Weighted cluster bounds for the spinless t–V model on the dimerized chain at n = 1/3

Spinless fermions move on an infinite one-dimensional lattice with sites A and B in each cell. Each cell's bonds, with the far end's cell offset in brackets, are of two types:
  α (strong): A–B, with t = 1, V = 1
  β (weak): B–A(1), with t = 0.5, V = 0.5
Each site has two bonds.

  H = Σ_bonds [−t T_ij + V n_i n_j],

with T_ij = c†_i c_j + h.c. and n_i = c†_i c_i. There are n = 1/3 fermions per site, or 2/3 per cell, and e is the ground-state energy per site. How well do clusters of 2 to 14 sites bound e from below?

Bounds are rounded outwards (lower ones down, upper ones up), and a tiny safety margin can shift even round values. Unless stated otherwise, gaps and percentages come from the printed numbers.

Single bonds. Sharing each site's terms equally among its bonds writes H − μ Σ n_i, with μ = −1, as a sum of two-site operators h.
  α, 1 per cell: h = −T_12 + n_1 n_2 + 0.5(n_1 + n_2). With N = 0 to 2 fermions the lowest levels are 0, −0.5 and 2.
  β, 1 per cell: h = −0.5 T_12 + 0.5 n_1 n_2 + 0.5(n_1 + n_2). The levels are 0, 0 and 1.5.
A cell has ⟨Σ n_i⟩ = 2/3, so e ≥ [−0.5 + 0 − 1 × 2/3]/2 ≥ −0.5834.

Upper bounds come from trial states. Uncorrelated sites, filled at random, have energy 1/12. A Hartree–Fock state with about equal densities on all sites gives e ≤ −0.40337. Matrix-product states of bond dimension 16 and 40 give e ≤ −0.40646 and −0.40651. A gap is the distance from a lower bound to −0.40651, relative to the energy 1/12 + 0.40651 ≈ 0.48984 gained over the uncorrelated sites.

Anderson's clusters. Averaging a ground state over the lattice's symmetries keeps its energy and gives equivalent terms equal means. All sites are equivalent. So if a cluster operator h has the same total coefficient, for each type of term, as one cell of H − μ Σ n_i, then 2e − (2/3)μ = ⟨h⟩, which is at least the lowest level λ of h over all sectors of particle number. Each bound has its own best μ, and a cluster's means refer to a mixture of the lowest states of h with the right density. The table gives the lower bound on e when each total is shared equally, and when the shares are optimized. Sites are named by position, so B1 is site B of cell 1.
row | sites | bonds | largest sector | equal weights | optimized | gap | seconds
(a) | A0 B0 A1 | 1α 1β | 3 | −0.55902 | −0.50001 | 19% | <0.1
(b) | A0 B0 A1 B1 | 2α 1β | 6 | −0.43634 | −0.43108 | 5.0% | <0.1
(c) | A0 B0 A1 B1 A2 | 2α 2β | 10 | −0.45837 | −0.42601 | 4.0% | <0.1
(d) | A0 B0 A1 B1 A2 B2 | 3α 2β | 20 | −0.44268 | −0.42601 | 4.0% | 0.1
(e) | A0 B0 A1 B1 A2 B2 A3 | 3α 3β | 35 | −0.44316 | −0.41786 | 2.3% | 0.2
(f) | A0 B0 A1 B1 A2 B2 A3 B3 | 4α 3β | 70 | −0.42208 | −0.41423 | 1.6% | 0.2
(g) | A0 B0 A1 B1 A2 B2 A3 B3 A4 | 4α 4β | 126 | −0.44159 | −0.41423 | 1.6% | 0.5
(h) | A0 B0 A1 B1 A2 B2 A3 B3 A4 B4 | 5α 4β | 252 | −0.41890 | −0.41165 | 1.0% | 0.4
(i) | A0 B0 A1 B1 A2 B2 A3 B3 A4 B4 A5 B5 | 6α 5β | 924 | −0.42067 | −0.41121 | 0.96% | 1
(j) | A0 B0 A1 B1 A2 B2 A3 B3 A4 B4 A5 B5 A6 B6 | 7α 6β | 3432 | −0.41564 | −0.40937 | 0.58% | 5
With equal weights (c), (d), (e), (g) and (i) each lose to some smaller cluster. Optimized, (f) with 8 sites beats every equal-weight row.

Number the sites as listed, from 1. Row (a) has bonds α 12, β 23. Its optimized weights, at μ = −0.29, round to
  h = −T_12 − 0.5 T_23 + n_1 n_2 + 0.5 n_2 n_3 + 0.2 n_1 + 0.69 n_2 − 0.31 n_3.
With 0, 1, 2, … fermions the lowest levels are about 0.00, −0.807, −0.799, 2.08. The proved minimum gives e ≥ [−0.80669 − 0.29 × 2/3]/2 ≥ −0.50002. A separate certificate, not shown, has less rounded coefficients, and its own minimum over all particle numbers gives −0.50001.

Row (c) has bonds α 12 34, β 23 45. Its optimized weights, at μ = −0.73, round to
  h = −0.39 T_12 − 0.61 T_34 − 0.39 T_23 − 0.11 T_45 + 0.45 n_1 n_2 + 0.55 n_3 n_4 + 0.33 n_2 n_3 + 0.17 n_4 n_5 + 0.21 n_1 + 0.36 n_2 + 0.49 n_3 + 0.37 n_4 + 0.03 n_5.
The levels are about 0.00, −0.366, −0.365, −0.19, 0.97, 2.96. The proved minimum gives e ≥ [−0.36626 − 0.73 × 2/3]/2 ≥ −0.42647. A separate certificate with less rounded coefficients gives −0.42601.

Row (d) has bonds α 12 34 56, β 23 45. Its optimized weights, at μ = −0.48, round to
  h = −0.39(T_12 + T_56)/2 − 0.61 T_34 − 0.5(T_23 + T_45)/2 + 0.47(n_1 n_2 + n_5 n_6)/2 + 0.53 n_3 n_4 + 0.5(n_2 n_3 + n_4 n_5)/2 + 0.04(n_1 + n_6)/2 + 0.21(n_2 + n_5)/2 + 0.71(n_3 + n_4)/2.
The levels are about 0.00, −0.40, −0.532, −0.531, −0.03, 0.66, 2.46. The proved minimum gives e ≥ [−0.53205 − 0.48 × 2/3]/2 ≥ −0.42603. A separate certificate with less rounded coefficients gives −0.42601.

Row (f) has bonds α 12 34 56 78, β 23 45 67. In its certificate, at μ = −0.706, h is the sum over rows of the coefficient times the average of the operators.
operators | equal share | mean at equal shares (uncertified) | optimized coefficient, rounded
T_ij on α bonds, total −1:
  T_12, T_78 | 1/2 | 0.72 | −0.232
  T_34, T_56 | 1/2 | 0.52 | −0.768
T_ij on β bonds, total −0.5:
  T_23, T_67 | 2/3 | 0.49 | −0.277
  T_45 | 1/3 | 0.53 | −0.223
n_i n_j on α bonds, total 1:
  n_1 n_2, n_7 n_8 | 1/2 | 0.003 | 0.279
  n_3 n_4, n_5 n_6 | 1/2 | 0.01 | 0.721
n_i n_j on β bonds, total 0.5:
  n_2 n_3, n_6 n_7 | 2/3 | 0.04 | 0.272
  n_4 n_5 | 1/3 | 0.02 | 0.228
n_i, total 1.412:
  n_1, n_8 | 1/4 | 0.32 | 0.138
  n_2, n_7 | 1/4 | 0.41 | 0.209
  n_3, n_6 | 1/4 | 0.28 | 0.513
  n_4, n_5 | 1/4 | 0.32 | 0.552
The levels are about 0.00, −0.27, −0.358, −0.358, −0.27, 0.11, 0.53, 1.57, 2.91. The proved minimum gives e ≥ [−0.35803 − 0.706 × 2/3]/2 ≥ −0.41435. A separate certificate with less rounded coefficients gives −0.41423. Equal weights let ⟨T_12⟩ exceed ⟨T_34⟩ by 0.20, and the optimum brings both to about 0.62.

Reweighting (f) gains 0.00785, or 50% of its gap at equal weights. By the unrounded bounds of separate runs, reweighting only T_ij gives 51% of that gain, only n_i gives 44% and only n_i n_j gives 29%. Reweighting all but T_ij gives 69%, all but n_i gives 77% and all but n_i n_j gives 97%.

The gap 0.00772 of (f) splits among the terms of H by the difference of their uncertified means:
term | coefficient per site | mean in the bound | in the best trial state | part of the gap
T_ij on α bonds | −0.5 | 0.6243 | 0.6247 | −0.0002
T_ij on β bonds | −0.25 | 0.4661 | 0.4397 | 0.0066
n_i n_j on α bonds | 0.5 | 0.0074 | 0.0073 | −0.0001
n_i n_j on β bonds | 0.25 | 0.0429 | 0.0485 | 0.0014

Result: −0.40937 ≤ e ≤ −0.40651, a gap of 0.58%. The lower bound comes from row (j), by a separate certificate that is not shown.